Density-matrix bounds for HAsOH as it twists about As–O, (5e, 5o)

The model geometry is planar Cs, with these bond lengths in Å: As–O 1.80; O–H1 0.97; As–H2 1.53. Angles: H1–O–As 108°, H2–As–O 92°. Dihedral: H1–O–As–H2 180°. From there the two halves turn rigidly about As–O, until the dihedral H1–O–As–H2 is θ = 0°, 30°, 60°, 90°, 120°, 150° and 180°. At each point H is the Coulomb Hamiltonian of 5 electrons in the 5 natural orbitals of a doublet CASSCF/def2-SVP solution, with 19 inner orbitals kept full. This finite model is defined by its integrals in double precision, and its lower bounds say nothing about the continuum.

Orbitals at 180° (main atomic weights):
1: σ(O–H1); O 2p 65%, H1 1s 29%
2: σ(As–O); O 2p 68%, As 4p 25%
3: As 4pπ
4: σ*(As–O); As 4p 49%, O 2p 17%, non-valence 22%
5: σ*(O–H1); H1 1s 57%, O 2p 24%, non-valence 10%

E(θ) is H's lowest doublet eigenvalue, in millihartree (mEh) from −2309.862 hartree. The correlation energy will mean its depth below Φ, the high-spin determinant of these orbitals with most weight in that state. How do the lower bounds hold up along this path, and what do they prove about its shape?

Energy bounds are rounded outwards (lower ones down, upper ones up). The gaps and percentages that follow come from the printed numbers.

⟨H⟩ is linear in the one- and two-electron density matrices (the moments), so its minimum under conditions that every state obeys is a lower bound, here certified in interval arithmetic. The minimizing moments are called the optimum. With annihilators a, occupations n = a†a and their total N, ⟨B†B⟩ ≥ 0 for any linear combination B of monomials aa (D), a†a† (Q) or a†a (G). For aaa (T1) or a†aa (T2), the three-electron terms cancel in ⟨B†B + BB†⟩ ≥ 0. With S_z = S = 1/2, the sum rules are ⟨X(N↑ − 3)⟩ = ⟨X(N↓ − 2)⟩ = ⟨XS₊⟩ = 0 for X = 1 or a†a.

Full CI gives the trial state Ψ, which is numerically exact, so the gaps below are the lower bounds' own slack.
θ | natural occupations | weight of Φ | correlation energy | E ≤
0° | 1.98 1.97 1.00 0.03 0.02 | 0.98 | 54.4 | −52.171
30° | 1.98 1.97 1.00 0.03 0.02 | 0.97 | 54.8 | −52.108
60° | 1.98 1.97 1.00 0.03 0.02 | 0.97 | 55.3 | −51.324
90° | 1.98 1.97 1.00 0.03 0.02 | 0.97 | 55.5 | −50.525
120° | 1.98 1.97 1.00 0.03 0.02 | 0.97 | 55.3 | −51.559
150° | 1.98 1.97 1.00 0.03 0.02 | 0.97 | 55.0 | −53.741
180° | 1.98 1.97 1.00 0.03 0.02 | 0.97 | 54.9 | −54.816

Lower bounds, with each gap as a share of the correlation energy:
θ | DQ | DQG | DQG+T1 | DQG+T1+T2
0° | −164.4 (206%) | −53.619 (2.7%) | −52.550 (0.70%) | −52.269 (0.18%)
30° | −165.4 (207%) | −53.582 (2.7%) | −52.501 (0.72%) | −52.205 (0.18%)
60° | −166.2 (208%) | −52.830 (2.7%) | −51.734 (0.74%) | −51.420 (0.17%)
90° | −165.9 (208%) | −52.051 (2.7%) | −50.943 (0.75%) | −50.621 (0.17%)
120° | −166.3 (207%) | −53.066 (2.7%) | −51.970 (0.74%) | −51.656 (0.18%)
150° | −167.7 (207%) | −55.221 (2.7%) | −54.140 (0.73%) | −53.842 (0.18%)
180° | −168.6 (207%) | −56.276 (2.7%) | −55.208 (0.71%) | −54.922 (0.19%)
mean seconds | 0.1 | 0.2 | 0.3 | 2.0

Next is the DQG optimum, uncertified. An eigenvalue is the least value of a condition's mean square over B with coefficients of norm 1 (– if above −10⁻⁵).
θ | DQG gap | largest difference from Ψ's occupations | T1 eigenvalue | T2 eigenvalue | gap closed by T1
0° | 1.448 | 0.0014 | −0.0024 | −0.0041 | 74%
30° | 1.474 | 0.0015 | −0.0022 | −0.0037 | 73%
60° | 1.506 | 0.0017 | −0.0020 | −0.0034 | 73%
90° | 1.526 | 0.0017 | −0.0020 | −0.0033 | 73%
120° | 1.507 | 0.0017 | −0.0020 | −0.0034 | 73%
150° | 1.480 | 0.0015 | −0.0022 | −0.0038 | 73%
180° | 1.460 | 0.0015 | −0.0023 | −0.0041 | 73%

At 90°, where the DQG gap is largest in mEh, Ψ has the leading weights |22100⟩ 0.974, |20120⟩ 0.010, |02102⟩ 0.0076 (digits are occupations of that point's natural orbitals, in order). The DQG optimum violates T1, for example on orbitals 1 [σ(O–H1)], 2 [σ(As–O)], 4 [σ*(As–O)] and 5 [σ*(O–H1)]. Take B₁ = a₅↓a₅↑a₂↑ and B₂ = a₅↓a₄↑a₁↑ (braces are anticommutators).
rounded mean of | Ψ | DQG
{B₁†, B₁} = n₂↑n₅↑n₅↓ + (1−n₂↑)(1−n₅↑)(1−n₅↓) = 1 − n₂↑ − n₅↑ − n₅↓ + n₂↑n₅↑ + n₂↑n₅↓ + n₅↑n₅↓ | 0.0186 | 0.0185
{B₂†, B₂} = n₁↑n₄↑n₅↓ + (1−n₁↑)(1−n₄↑)(1−n₅↓) | 0.0039 | 0.0032
{B₁†, B₂} = [n₅↓ + (1−n₅↓)]a†₂↑a†₅↑a₄↑a₁↑ = a†₂↑a†₅↑a₄↑a₁↑ | 0.0083 | 0.0086
In the last column the cross term's size exceeds the Cauchy–Schwarz limit √(0.0185×0.0032) = 0.0077. For B = B₁ − 2B₂, ⟨B†B + BB†⟩ = 0.0185 + 4×0.0032 − 4×0.0086 = −0.0031, against 0.0010 in Ψ. Alone, this 2×2 block gives E ≥ −52.042, closing 0.6% of the gap.

At 180°, Ψ has the leading weights |22100⟩ 0.975, |20120⟩ 0.0097, |02102⟩ 0.0077. The DQG optimum violates T1, for example on orbitals 1 [σ(O–H1)], 2 [σ(As–O)], 4 [σ*(As–O)] and 5 [σ*(O–H1)]. Take B₁ = a₅↓a₄↓a₁↑ and B₂ = a₄↓a₄↑a₂↓.
rounded mean of | Ψ | DQG
{B₁†, B₁} = n₁↑n₄↓n₅↓ + (1−n₁↑)(1−n₄↓)(1−n₅↓) = 1 − n₁↑ − n₄↓ − n₅↓ + n₁↑n₄↓ + n₁↑n₅↓ + n₄↓n₅↓ | 0.0020 | 0.0022
{B₂†, B₂} = n₂↓n₄↑n₄↓ + (1−n₂↓)(1−n₄↑)(1−n₄↓) | 0.0005 | 0.0003
{B₁†, B₂} = −[n₄↓ + (1−n₄↓)]a†₁↑a†₅↓a₄↑a₂↓ = −a†₁↑a†₅↓a₄↑a₂↓ | 0.0007 | 0.0022
In the last column the cross term's size exceeds the Cauchy–Schwarz limit √(0.0022×0.0003) = 0.0008. For B = B₁ − B₂, ⟨B†B + BB†⟩ = 0.0022 + 0.0003 − 2×0.0022 = −0.0019, against 0.0011 in Ψ. Alone, this 2×2 block gives E ≥ −56.226, closing 3.4% of the gap.

That optimum also violates T2, for example on orbitals 1 [σ(O–H1)], 2 [σ(As–O)], 4 [σ*(As–O)] and 5 [σ*(O–H1)]. Take B₁ = a†₁↑a₂↓a₁↓ and B₂ = a†₄↑a₅↓a₁↓.
rounded mean of | Ψ | DQG
{B₁†, B₁} = (1−n₁↑)n₁↓n₂↓ + n₁↑(1−n₁↓)(1−n₂↓) = n₁↑ − n₁↑n₁↓ − n₁↑n₂↓ + n₁↓n₂↓ | 0.0020 | 0.0023
{B₂†, B₂} = n₁↓(1−n₄↑)n₅↓ + (1−n₁↓)n₄↑(1−n₅↓) | 0.0005 | 0.0003
{B₁†, B₂} = [n₁↓ + (1−n₁↓)]a†₂↓a†₄↑a₅↓a₁↑ = a†₂↓a†₄↑a₅↓a₁↑ | −0.0007 | −0.0022
In the last column the cross term's size exceeds the Cauchy–Schwarz limit √(0.0023×0.0003) = 0.0008. For B = B₁ + B₂, ⟨B†B + BB†⟩ = 0.0023 + 0.0003 − 2×0.0022 = −0.0018, against 0.0011 in Ψ. Alone, this 2×2 block gives E ≥ −56.228, closing 3.3% of the gap.

One point's lower bound and another's upper bound enclose E(90°) − E(180°), which the trial energies put at 4.291.
conditions | at least | at most | width over that
DQG | −52.051 − (−54.816) = 2.765 | −50.525 − (−56.276) = 5.751 | 70%
DQG+T1 | −50.943 − (−54.816) = 3.873 | −50.525 − (−55.208) = 4.683 | 19%
DQG+T1+T2 | −50.621 − (−54.816) = 4.195 | −50.525 − (−54.922) = 4.397 | 4.7%
DQG+T1 proves that 180° is the lowest of these points in this orbital space, whereas DQG cannot rule out 150°.